Delsarte–Yudin bounds for 144 particles on the sphere S³ with the logarithmic repulsion −ln r

N = 144 classical particles lie on the unit sphere in ℝ⁴, and r is the chord between two. The energy E sums −ln r over all 10296 pairs, and E₀ is its minimum.

Bounds are rounded outwards (lower ones down, upper ones up). Gaps come from the printed bounds, and shares of the gap are rounded so that they add up.

With t = x·y = 1 − r²/2, a pair has f(t) = −½ ln(2 − 2t). The zonal polynomials of S³ are P₁ = t, P₂ = (4t² − 1)/3, P₃ = 2t³ − t, P₄ = (16t⁴ − 12t² + 1)/5, P₅ = (16t⁵ − 16t³ + 3t)/3, P₆ = (64t⁶ − 80t⁴ + 24t² − 1)/7, … By the addition theorem, each structure factor S_k = 1 + (1/72) Σ_pairs P_k(t) is a sum of squares. For h = Σ c_k P_k,
E = 10368 c₀ − 72 h(1) + Σ_pairs (f − h) + 72 Σ_(k≥1) c_k S_k,
so E₀ ≥ 10368 c₀ − 72 h(1) if h ≤ f and c₁, c₂, … ≥ 0.

Where should h touch f? The uniform moments are ⟨t^j⟩ = 0, 1/4, 0, 1/8, 0, 5/64, 0, 7/128, 0, … If S₁ to S_m vanished, a particle's 143 partners would have Σ t^j = 144⟨t^j⟩ − 1 = −1, 35, −1, 17, −1, 41/4, −1, 55/8, −1, … up to j = m. Rule m, the Gauss or Radau quadrature for these sums, puts w partners at each root t of a polynomial. As f's derivatives are nonnegative, its Hermite interpolant there is an h ≤ f. Each has c_k ≥ 0, and proves E₀ ≥ 72 Σ w f. The last column is the rule's own 1 + Σ w P_(m+1)(t), which no real configuration can make negative. The table skips some m, and its entries are calculated from the unrounded t and w.
m | polynomial | t (w) | f(t) | lower bound | S_(m+1)
1 | 143t + 1 | −0.007 (143) | −0.3501 | −3605 | −47
2 | (t + 1)(71t − 17) | −1 (28.43), 0.239 (114.57) | −0.6931, −0.2097 | −3149 | −52
3 | 139t² + 3t − 34 | −0.505 (70.95), 0.484 (72.05) | −0.5511, −0.01585 | −2898 | −27
4 | (t + 1)(102t² − 31t − 17) | −1 (10.09), −0.284 (79.21), 0.588 (53.7) | −0.6931, −0.4714, 0.09628 | −2819.8 | −29
5 | 130t³ + 6t² − 63t − 1 | −0.712 (35.19), −0.016 (70.88), 0.682 (36.93) | −0.6153, −0.3544, 0.2255 | −2768.2 | −18
7 | 456t⁴ + 40t³ − 327t² − 15t + 26 | −0.814 (19.22), −0.325 (50.6), 0.279 (51.53), 0.772 (21.66) | −0.6442, −0.4874, −0.1830, 0.3932 | −2733.2 | −12
9 | 1424t⁵ + 240t⁴ − 1328t³ − 144t² + 231t + 9 | −0.871 (11.31), −0.520 (34.14), −0.038 (46.28), 0.447 (36.4), 0.814 (14.87) | −0.6599, −0.5558, −0.3654, −0.05074, 0.4954 | −2723.36 | −7.8
11 | 424t⁶ + 168t⁵ − 460t⁴ − 140t³ + 117t² + 21t − 4 | −0.911 (6.59), −0.661 (21.84), −0.295 (35.41), 0.123 (38.18), 0.520 (28.4), 0.828 (12.58) | −0.6705, −0.6004, −0.4758, −0.2809, 0.02053, 0.5343 | −2721.396 | −0.84
12 | (t + 1)(224t⁶ + 72t⁵ − 240t⁴ − 60t³ + 60t² + 9t − 2) | −1 (0.43), −0.886 (7.66), −0.638 (21.97), −0.279 (34.81), 0.131 (37.52), 0.522 (28.09), 0.829 (12.52) | −0.6931, −0.6638, −0.5932, −0.4698, −0.2766, 0.02297, 0.5352 | −2721.366 | 8.8
At m = 13, the rule has a root outside (−1, 1). Rule 12 has S₁₄ = 7.1, S₁₅ = −7.8, S₁₆ = −0.40, S₁₇ = 1.5, S₁₈ = 0.57.

For an explicit h of degree 5, round the nodes to −0.7, −0.7, 0, 0, 0.7, 0.7 (doubled where h is tangent). Calculated unrounded and shown to 5 decimals, f's divided differences are
order 0: −0.61189, −0.61189, −0.34657, −0.34657, 0.25541, 0.25541
order 1: 0.29412, 0.37902, 0.5, 0.85998, 1.66667
order 2: 0.12129, 0.17283, 0.51426, 1.15241
order 3: 0.07363, 0.24388, 0.91164
order 4: 0.12161, 0.47698
order 5: 0.25383
h = −0.61189 + 0.29412(t + 0.7) + 0.12129(t + 0.7)² + 0.07363(t + 0.7)²t + 0.12161(t + 0.7)²t² + 0.25383(t + 0.7)²t²(t − 0.7)
= −0.34657 + 0.5t + 0.19689t² + 0.1195t³ + 0.29929t⁴ + 0.25383t⁵
= −0.25994 + 0.63907 P₁ + 0.31602 P₂ + 0.18667 P₃ + 0.09353 P₄ + 0.04759 P₅.
Here f − h = (t + 0.7)²t²(t − 0.7)² f⁽⁶⁾(ξ)/720 ≥ 0, h(1) = 1.02294 and E₀ ≥ −2769.

Rule 12 violates S₁₅ ≥ 0. Linear programs go further, with h ≤ f proved in interval arithmetic.
degree | k > 12 held at S_k ≈ 0 | nearest shells t (w) with w ≥ 0.01, uncertified | lower bound | next S_k ≤ −0.002 (k ≤ 34) | seconds
15 | 15 | 0.154 (34.69), 0.528 (27.28), 0.829 (12.41) | −2721.313 | S₁₆ = −4.4 | 0.07
16 | 15, 16 | 0.178 (30.3), 0.531 (26.66), 0.829 (12.36) | −2721.293 | S₁₇ = −5.6 | 0.1
17 | 15, 16, 17 | 0.273 (18.84), 0.545 (24.01), 0.831 (12.14) | −2721.208 | S₁₈ = −2.8 | 0.1
18 | 15, 16, 17, 18 | 0.323 (15.51), 0.552 (22.44), 0.831 (12.08) | −2721.194 | S₁₉ = −3.5 | 0.1
34 | 15, 16, 17, 18, 19, 23, 24, 29, 30, 31 | 0.408 (14.73), 0.571 (17.75), 0.832 (11.91) | −2721.145 | – | 0.2

The best of 439 numerical descents has, numerically, 15 kinds of site, with t from −0.951 to 0.856. Its verified energy gives −2721.145 ≤ E₀ ≤ −2720.889. Random positions average −2574.0, so the correlation energy (the amount that the upper bound saves) is 146.9. Relative to the correlation energy, the gap is 602% at degree 1, 291% at 2, 121% at 3, 67% at 4, 32% at 5, 8.4% at 7, 1.7% at 9, 0.35% at 11, 0.32% at 12, 0.29% at 15, 0.28% at 16, 0.22% at 17, 0.21% at 18 and 0.17% at 34.

Of the remaining gap of 0.256, Σ (f − h) supplies 49.4% (all shares are uncertified, and from unrounded values). Here the trial's pairs are assigned to the relaxed optimum's nearest shell in t, for the first 7 of 12:
r | partners, relaxed | partners, trial | share of gap
0.580 | 11.9 | 12 | 40.6%
0.926 | 17.7 | 18.57 | 6.6%
1.088 | 14.7 | 13.92 | 0.3%
1.288 | 11.3 | 13.17 | under 0.1%
1.351 | 19.7 | 18.42 | under 0.1%
1.487 | 10.2 | 11.25 | under 0.1%
1.574 | 11.2 | 9.33 | under 0.1%
The S_k supply 50.6%, with 9.1% from those that the next table leaves out. Forbidding P_k at degree 34 adds the last column to the relative gap. A 0 means zero within the solvers' tolerance.
k | c_k | relaxed S_k | trial S_k | share of gap | loss
1 | 0.658 | 0 | 0 | 0% | 2100%
2 | 0.356 | 0 | 4.7×10⁻⁵ | 0.5% | 496%
10 | 0.00679 | 0 | 0.069 | 13.2% | 1.1%
11 | 0.00235 | 0 | 0.30 | 20.1% | 0.29%
12 | 0 | 2.3 | 2.4 | 0% | 0
13 | 0 | 6.4 | 5.7 | 0% | 0
14 | 0 | 1.2 | 1.1 | 0% | 0
15 | 0.000758 | 0 | 0.16 | 3.3% | 0.12%
19 | 0.000254 | 0 | 0.62 | 4.4% | 0.027%

No slack term can exceed the gap, so a ground state has every r ≥ 0.22 (by interval bounds on the last f − h; the trial's least is 0.537) and S₁ ≤ 0.256/(72c₁) ≤ 0.0055, or |Σx| ≤ 0.89.